Four strictly correlated dipoles in a row of two Gaussian dots

On a continuous line, the density ρ is a sum of normalized peaks, with weights 2.75 for exp(−x²) and 1.25 for exp(−0.5(x − 3)²). Pairs at distance d repel with w = 1/d³. V is the least mean repulsion of any plan, a joint distribution of the four positions with density ρ.

Bounds on the repulsion are rounded outwards (lower ones down, upper ones up), but the terms of a sum to the nearest. Gaps come from the printed numbers.

Let N(x) be the mean number to the left of x. For falling, convex w, Seidl's plan is optimal (Colombo, De Pascale and Di Marino): draw t uniformly from (0, 1), and put the dipoles where N(x) = t, t + 1, t + 2 and t + 3. It keeps the count in every interval as steady as whole numbers allow. Here the dipoles' territories meet at x = −0.25, 0.42 and 2.17.

To bound its energy, cut t into K equal slices. Since w is convex, a pair's mean repulsion in a slice is at least w at its mean distance (Jensen), and at most the chord of w there, drawn across all distances that the positions' ranges allow (w at the least, if they are unbounded). For K = 5, with the chords from unrounded positions:
t | ranges of the positions | mean positions | repulsion ≥ | ≤
0 to 0.2 | −∞ to −1.03, −0.25 to −0.11, 0.42 to 0.59, 2.17 to 2.64 | −1.3444, −0.1800, 0.5023, 2.4143 | 0.633 + 0.159 + 0.019 + 3.148 + 0.057 + 0.143 ≥ 4.15 | 6.82
0.2 to 0.4 | −1.03 to −0.75, −0.11 to 0.01, 0.59 to 0.79, 2.64 to 3.05 | −0.876, −0.049, 0.682, 2.848 | 1.768 + 0.264 + 0.019 + 2.560 + 0.041 + 0.098 ≥ 4.75 | 6.40
0.4 to 0.6 | −0.75 to −0.55, 0.01 to 0.14, 0.79 to 1.06, 3.05 to 3.47 | −0.645, 0.079, 0.914, 3.255 | 2.635 + 0.264 + 0.017 + 1.718 + 0.031 + 0.078 ≥ 4.74 | 6.37
0.6 to 0.8 | −0.55 to −0.39, 0.14 to 0.28, 1.06 to 1.54, 3.47 to 3.99 | −0.468, 0.211, 1.277, 3.714 | 3.194 + 0.188 + 0.014 + 0.826 + 0.023 + 0.069 ≥ 4.31 | 5.85
0.8 to 1 | −0.39 to −0.25, 0.28 to 0.42, 1.54 to 2.17, 3.99 to ∞ | −0.3173, 0.3494, 1.8633, 4.5207 | 3.374 + 0.096 + 0.009 + 0.288 + 0.014 + 0.053 ≥ 3.83 | 5.16

Averaging over the slices, with the last upper bound standing for V in gap/V:
K | V ≥ | V ≤ | gap/V | time
1 | 3.28 | no bound | – | 0.01 s
2 | 4.09 | 26.12 | 498% | <0.01 s
5 | 4.356 | 6.120 | 40% | 0.02 s
20 | 4.415 | 4.518 | 2.3% | 0.07 s
100 | 4.4199 | 4.4245 | 0.10% | 0.4 s
500 | 4.420148 | 4.420392 | 0.0055% | 2 s

The dual certificate is the Kantorovich potential u, whose slope at x is the leftward force from the other dipoles when one is at x. With u(−∞) = 0, uncertified and from unrounded positions:
x | ρ | N(x) | the others | u′ | u
−1.5 | 0.16 | 0.047 | −0.2, 0.5, 2.3 | 1.32 | 0.65
−1 | 0.57 | 0.216 | −0.1, 0.6, 2.7 | 5.12 | 2.05
−0.5 | 1.2 | 0.660 | 0.2, 1.2, 3.6 | 14.14 | 6.80
0 | 1.6 | 1.377 | −0.8, 0.8, 3.0 | 0.69 | 12.70
0.5 | 1.2 | 2.098 | −1.3, −0.2, 2.4 | −14.05 | 7.33
1 | 0.64 | 2.562 | −0.6, 0.1, 3.4 | −5.38 | 2.49
1.5 | 0.33 | 2.787 | −0.4, 0.3, 4.0 | −1.46 | 0.99
2 | 0.33 | 2.942 | −0.3, 0.4, 4.7 | −0.49 | 0.57
2.5 | 0.44 | 3.135 | −1.2, −0.2, 0.5 | −0.28 | 0.38
3 | 0.50 | 3.375 | −0.8, 0.0, 0.8 | −0.17 | 0.27
3.5 | 0.44 | 3.614 | −0.5, 0.2, 1.1 | −0.12 | 0.20
4 | 0.30 | 3.802 | −0.4, 0.3, 1.5 | −0.11 | 0.14
4.5 | 0.16 | 3.916 | −0.3, 0.4, 1.9 | −0.08 | 0.09
5 | 0.067 | 3.972 | −0.3, 0.4, 2.1 | −0.05 | 0.06

Moving the peaks, with their shapes fixed (K = 200):
centres | V ≥ | V ≤
0, 1.5 | 8.2770 | 8.2790
0, 2.25 | 5.4306 | 5.4321
0, 4.5 | 4.0658 | 4.0671
0, 6 | 4.0290 | 4.0305